Rotational levels of ¹¹B³¹P⁺ up to J = 60

For the ⁴Σ⁻ state of ¹¹B³¹P⁺, with electron spin ignored, let ρ = r/(1.871 Å) > 0 be the scaled bond length and z = 1 − 1/ρ. At rotational quantum number J, in cm⁻¹,

H_J = 0.5929(−d²/dρ² + J(J + 1)/ρ²) + V, V = 211400z² − 397000z³ − 375000z⁴ + 421000z⁵ + 3900000z⁶.

The constant B = 0.5929 belongs to the reduced mass 8.1223 u. V was fitted to CCSD(T)/def2-TZVPP energies from 1.61 to 2.35 Å (rms error 2 cm⁻¹ about its unrounded minimum) and made to keep a single well outside that range; the rounded numbers define H_J.

Bound the lowest eigenvalue E(J) for J ≤ 60, and the rotational constant B₀ = 0.5929⟨1/ρ²⟩ of the J = 0 state. All claims are about this model, not about experiment.

Bounds, including the coefficients of linear ones, the range of B₀'s percentage change and any figure marked "at least", are rounded outwards (lower ones down, upper ones up). Gaps and percentages come from the printed numbers.

By Sturm's theorem V ≥ 100640z² for all z < 1. The right side is Kratzer's potential, 100640/ρ² − 201280/ρ + 100640. Its 1/ρ² term joins the centrifugal one, leaving a Coulomb problem at any J. With g = 100640/0.5929 = 169741.946 and n = ½ + √(g + (J + ½)²),

E(J) ≥ 100640·(1 − g/n²).

At J = 0, n = 412.497811 and E ≥ 243.9; at J = 60, n = 416.915894 and E ≥ 2360.5. The curve 100000z², also under V and with its own g = 168662.506, gives a lower bound β on the next level when n is raised by 1.

Trial functions ρ^p exp(−bρ) have rational moments. For J = 0 take p = 592.4 and b = 590, so that (1184.8 − k)⟨zᵏ⁺¹⟩ = (4.8 − 2k)⟨zᵏ⟩ + k⟨zᵏ⁻¹⟩ and ⟨z⟩ = 0.00405, ⟨z²⟩ = 0.00085432, ⟨z³⟩ = 7.43×10⁻⁶, ⟨z⁴⟩ = 2.16×10⁻⁶, ⟨z⁵⟩ = 1.93×10⁻⁸ and ⟨z⁶⟩ = 9.07×10⁻⁹. The kinetic energy is 0.5929·590²/1183.8 = 174.34 and ⟨V⟩ = 180.60 − 2.95 − 0.81 + 0.01 + 0.04. The sum ε, rounded up below, is an upper bound, and with the variance σ² Temple's lower bound is ε − σ²/(β − ε).

J | Kratzer's bound | p | b | ε | σ² | β | Temple's bound
0 | 243.9 | 592.4 | 590 | 351.3 | 556 | 726.6 | 349.7
15 | 385.5 | 590.8 | 588 | 492.4 | 563 | 867.1 | 490.8
30 | 790.3 | 588 | 584 | 897.2 | 571 | 1269 | 895.6
45 | 1452.0 | 583.9 | 578 | 1562.3 | 582 | 1925.9 | 1560.6
60 | 2360.5 | 576.5 | 568 | 2482.5 | 606 | 2827.5 | 2480.7

At J = 60 the gap between the bounds, relative to the rotational energy 2131, is 5.7% with Kratzer's curve (200 ms) and 0.084% with Temple's (80 ms, given β). Mixing in the powers ρ^(p−2) to ρ^(p+2) gives [2482.1764, 2482.1812], or 0.00023% (3 ms, given β, p and b), and with ρ^(p−4) to ρ^(p+4) the gap is 7.5×10⁻⁷% (7 ms). Those nine functions give 350.962601 ≤ E(0) ≤ 350.962612, 492.120903 ≤ E(15) ≤ 492.120914, 896.860284 ≤ E(30) ≤ 896.860295, 1561.993194 ≤ E(45) ≤ 1561.993208 and 2482.180675 ≤ E(60) ≤ 2482.180691.

H_J is linear in λ = J(J + 1), so E is a minimum of linear functions and concave in λ. It lies above the chord from λ = 0 to 3660, and below the line given by the J = 0 trial function, whose ⟨1/ρ²⟩ is 1180²/(1184.8·1183.8). For all 61 values of J at once,

350.962 + 0.5823λ ≤ E(J) ≤ 351.3 + 0.588603λ.

At J = 30 (λ = 930) this reads 892.501 ≤ E ≤ 898.70079. The chord loses 4.4 there, against 110 for Kratzer's curve.

B₀ is the slope at λ = 0, so it lies between the slopes of the chords on either side. The operator is just as well defined for the unphysical λ = ±¼. Thirteen functions give E ≥ 350.81546871 at λ = −¼, E ≤ 350.96261046 at 0 and E ≥ 351.10975196 at ¼, so 0.5885660 ≤ B₀ ≤ 0.5885670. Zero-point motion thus changes the rotational constant of ¹¹B³¹P⁺ by −0.7310% to −0.7308%. Dunham's first-order estimate, with ω = 2√(0.5929·211400) and a₁ = −397000/211400 − 2, is B + 3B²(1 + a₁)/ω = 0.5886136, too high by at least 4.6×10⁻⁵.

Concavity also makes the rigid rotor E(0) + B₀λ an upper bound. Its certified excess, beside the usual centrifugal estimate (0.5929²/211400)λ², is:

J | excess | estimate
15 | [0.09752, 0.09779] | 0.09578
30 | [1.46868, 1.46964] | 1.4382
45 | [7.3010, 7.3032] | 7.125
60 | [22.9334, 22.9372] | 22.275

At J = 60 the estimate is too low by at least 0.65.

Gaps and ratios use the printed bounds unless stated. Intermediate decimals and uncertified values are each rounded from full precision.